Coupled CH₃ tops in N-fluorodimethylamine

In N-fluorodimethylamine (SMILES CN(C)F), top 1 is a CH₃ on N and top 2 a CH₃ on N. Let φᵢ be top i's angle from the potential's minimum, right-handed about the bond that points out to it. With pᵢ = −i∂/∂φᵢ, yᵢ = 1 − cos 3φᵢ and sᵢ = sin 3φᵢ, the model on the torus is, in cm⁻¹,

H = 5.51p₁² + 5.51p₂² − 0.34p₁p₂ + 761y₁ + 761y₂ + 60y₁y₂ − 83s₁s₂.

The potential was fitted to MP2/def2-TZVP energies of relaxed structures (rms error 10 cm⁻¹), and the kinetic terms come from the moments of inertia; the rounded numbers define H. Each pᵢ is conserved modulo 3. Let E(σ₁,σ₂) be the lowest level with pᵢ ≡ σᵢ, and bound E(0,0), E(1,0), E(1,1) and E(1,−1) well enough to order them. All claims are about this model, not about experiment.

Bounds, including derived ones and the separated tops' levels, are rounded outwards (lower ones down, upper ones up), unless marked ≈. The percentage comes from the printed numbers.

First separate the tops, using −0.34p₁p₂ ≥ −0.17(p₁² + p₂²), 60y₁y₂ ≥ 0 and −83s₁s₂ ≥ −41.5(s₁² + s₂²). Then H ≥ h₁ + h₂, with h₁ = 5.34p₁² + 761y₁ − 41.5s₁² and h₂ the same for top 2. Plane waves with a bounded tail give their two lowest levels from below: h₁ has 125.595 and 372.307 for σ = 0, and 125.595 and 372.307 for σ = ±1. The sum of the two tops' lowest levels bounds a sector's lowest level. The smaller sum with one top excited, β, bounds its next level.

In every sector the separable bound is 251.19, and β = 497.902.

Against the upper bound E(0,0) ≤ 268.715294 found below, this is 17.5 too low (6.5% of E(0,0), in 300 ms), whereas the product state closest to the last Ritz vector below gives E(0,0) ≤ 268.87, 0.15 higher. Switching on one coupling at a time (uncertified), −0.34p₁p₂ moves the level by −0.031 and leaves a slack of 4.0; 60y₁y₂ moves the level by 0.49 and leaves a slack of 0.49; −83s₁s₂ moves the level by −0.32 and leaves a slack of 13.

In waves with pᵢ = σᵢ + 3kᵢ, the diagonal is the kinetic energy plus 1582, and the elements for a step in (p₁, p₂) are −410.5 for ±(3, 0), −410.5 for ±(0, 3), 35.75 for ±(3, 3) and −5.75 for ±(3, −3). Keep |kᵢ| ≤ M. The Ritz vector's mean and variance, evaluated exactly, go into Temple's inequality with β. In the table it first beats the separable bound at M = 4, where it is 269.005 − 493.31/(497.902 − 269.005) ≈ 266.85 for E(0,0). Differences between sectors are taken before the levels' bounds are rounded.

M | E(0,0) | E(1,0) − E(0,0) | E(1,1) − E(1,−1) | time
1 | no bound | no bound | no bound | 8 ms
2 | [133, 309] | [−179, 178] | [−188, 189] | 20 ms
3 | [248, 274] | [−27, 26] | [−30, 30] | 30 ms
4 | [266.8, 269.1] | [−2.6, 2.3] | [−3.1, 3.1] | 40 ms
5 | [268.62, 268.73] | [−0.14, 0.11] | [−0.17, 0.17] | 60 ms
6 | [268.7127, 268.7156] | [−0.0039, 0.0029] | [−0.006, 0.006] | 100 ms
7 | [268.715251, 268.715297] | [−7×10⁻⁵, 5×10⁻⁵] | [−10×10⁻⁵, 10×10⁻⁵] | 100 ms
8 | [268.715292, 268.715294] | [−0.2×10⁻⁶, 1.2×10⁻⁶] | [−1.2×10⁻⁶, 1.2×10⁻⁶] | 200 ms
9 | [268.715293, 268.715294] | [6.641×10⁻⁷, 6.734×10⁻⁷] | [−9×10⁻⁹, 9×10⁻⁹] | 200 ms
10 | [268.715293, 268.715294] | [6.7000×10⁻⁷, 6.7005×10⁻⁷] | [−4.8×10⁻¹¹, 4.8×10⁻¹¹] | 400 ms
11 | [268.715293, 268.715294] | [6.7003×10⁻⁷, 6.7004×10⁻⁷] | [−1.8×10⁻¹³, 1.8×10⁻¹³] | 400 ms
12 | [268.715293, 268.715294] | [6.7003×10⁻⁷, 6.7004×10⁻⁷] | [−3.69×10⁻¹⁵, −2.73×10⁻¹⁵] | 500 ms
13 | [268.715293, 268.715294] | [6.7003×10⁻⁷, 6.7004×10⁻⁷] | [−3.2080×10⁻¹⁵, −3.2060×10⁻¹⁵] | 700 ms

The sign of E(1,0) − E(0,0) is fixed at M = 9 and the sign of E(1,1) − E(1,−1) is fixed at M = 12. The last row's bounds also put E(1,1) − E(1,0) in [6.7003×10⁻⁷, 6.7004×10⁻⁷], so the order in N-fluorodimethylamine is E(0,0) < E(1,0) < E(1,1) < E(1,−1). The splitting E(1,0) − E(0,0) is 20.086 to 20.088 kHz. For independent tops the splittings would add; here the mean of E(1,±1) departs from that by an amount in [2.91×10⁻¹⁵, 2.92×10⁻¹⁵]. Alone, and uncertified, −0.34p₁p₂ would make E(1,1) − E(1,−1) equal to −4.2×10⁻¹⁵, and −83s₁s₂ to 5.6×10⁻¹⁷.

Gaps and ratios use the printed bounds unless stated. Intermediate decimals and uncertified values are each rounded from full precision. The conclusions use the row M = 13.